The magnetization curve of the spin-(½, 1, ½) Heisenberg ladder with decorated rungs

Each cell n ∈ ℤ has spins aₙ, bₙ and cₙ of lengths ½, 1 and ½ (ħ = 1), and

H = H₀ − h Sᶻ_total, with H₀ = Σₙ [aₙ·aₙ₊₁ + cₙ·cₙ₊₁ + 1.5 (aₙ·bₙ + bₙ·cₙ)].

Bound M, the ground state's Sᶻ per cell, for h ≥ 0.

Bounds on energies, M and h are rounded outwards (lower ones down, upper ones up). Widths come from the printed bounds.

Let e(h) be the ground-state energy per cell. At h = 0.8, the translates of

K = a₁·a₂ + c₁·c₂ + 0.75 a₁·b₁ + 0.75 a₂·b₂ + 0.75 b₁·c₁ + 0.75 b₂·c₂ − 0.4 aᶻ₁ − 0.4 aᶻ₂ − 0.4 bᶻ₁ − 0.4 bᶻ₂ − 0.4 cᶻ₁ − 0.4 cᶻ₂

add up to H. The lowest sectors of K begin at −2.477 for total Sᶻ = −1 (30 states), −3.30103 for 0 (36), −3.277 for 1 (30) and −2.764 for 2 (17). The lowest is a root of 16λ⁴ + 64λ³ + 8λ² − 100λ − 15. So e(0.8) ≥ −3.302.

Below, L ≤ e comes in the same way from clusters of up to eight spins, with the best added operator that cancels between translates. These are separate certificates, which are not printed, and L(0.8) = −3.178 improves on the bound from K. A matrix-product state with ⟨H₀⟩ ≤ ε and magnetization m (both rounded safely) gives e ≤ U = ε − hm, rounded up. Reversing all spins shows that M ≥ 0 for h > 0. A ground state at h is a trial state at h′, so (h′ − h)M ≤ U(h) − L(h′), and the best h′ on each side gives the last column. A cluster certificate proves M = 2 for h > 4.303.

h | ε | m | U | L | proved M
0 | −3.1398 | 0 | −3.1398 | −3.167 | within ±0.048
0.4 | −3.1398 | 0 | −3.1398 | −3.168 | 0 to 0.096
0.8 | −3.1087 | 0.0391 | −3.1399 | −3.178 | 0 to 0.43
1.2 | −2.7804 | 0.3784 | −3.2344 | −3.311 | 0.14 to 0.66
1.6 | −2.4948 | 0.5837 | −3.4287 | −3.503 | 0.31 to 0.83
2 | −2.1549 | 0.7723 | −3.6995 | −3.76 | 0.49 to 1.02
2.4 | −1.6498 | 1 | −4.0498 | −4.109 | 0.72 to 1.17
2.8 | −1.6117 | 1.0136 | −4.4497 | −4.515 | 0.86 to 1.33
3.2 | −0.9445 | 1.2375 | −4.9045 | −4.993 | 0.99 to 1.51
3.6 | −0.2525 | 1.4408 | −5.4393 | −5.506 | 1.15 to 1.68
4 | 0.6512 | 1.6782 | −6.0616 | −6.11 | 1.38 to 1.85
4.4 | 2 | 2 | −6.8 | −6.8 | 2

The trial states stay at m ≈ 0 from h = 0 to 0.4, but with U − L up to 0.0282 there, M is held only loosely. The trial state at h = 0 has, averaged over n, ⟨aₙ·aₙ₊₁⟩ = −0.144, ⟨cₙ·cₙ₊₁⟩ = −0.144, ⟨aₙ·bₙ⟩ = −0.950 and ⟨bₙ·cₙ⟩ = −0.950.

At h = 0.4, the rows 0 and 0.8 give (−3.167 + 3.1398)/0.4 ≤ M ≤ (−3.1398 + 3.178)/0.4. That interval depends on the cluster (a run of sites in the order a₁, b₁, c₁, a₂, …) as follows.

best of up to three clusters of each length, by the sum of both L | L(0) | L(0.8) | M(0.4) | width, as a part of saturation | time
c₁…a₃ | −3.302 | −3.397 | 0 to 0.65 | 33% | 0.1 s
a₁…c₂ | −3.302 | −3.302 | 0 to 0.41 | 21% | 0.2 s
b₁…b₃ | −3.188 | −3.217 | 0 to 0.20 | 10% | 1 s
first table (up to 8 spins) | −3.167 | −3.178 | 0 to 0.096 | 4.8% | 5 s

The rounded table can't prove an exactly flat plateau, but it limits how wide one can be. A state of magnetization M has ⟨H₀⟩ ≥ L + hM for every row of the first table. To be a ground state it must lie at or below every trial energy, which is possible only between the fields listed here for chosen values of M.

M | ⟨H₀⟩ ≥ | lowest h | highest h
0 | −3.167 | 0 | (−2.7804 + 3.167)/0.3784 ≤ 1.03
1 | −1.709 | (−1.709 + 2.1549)/(1 − 0.7723) ≥ 1.95 | (−0.9445 + 1.709)/(1.2375 − 1) ≤ 3.22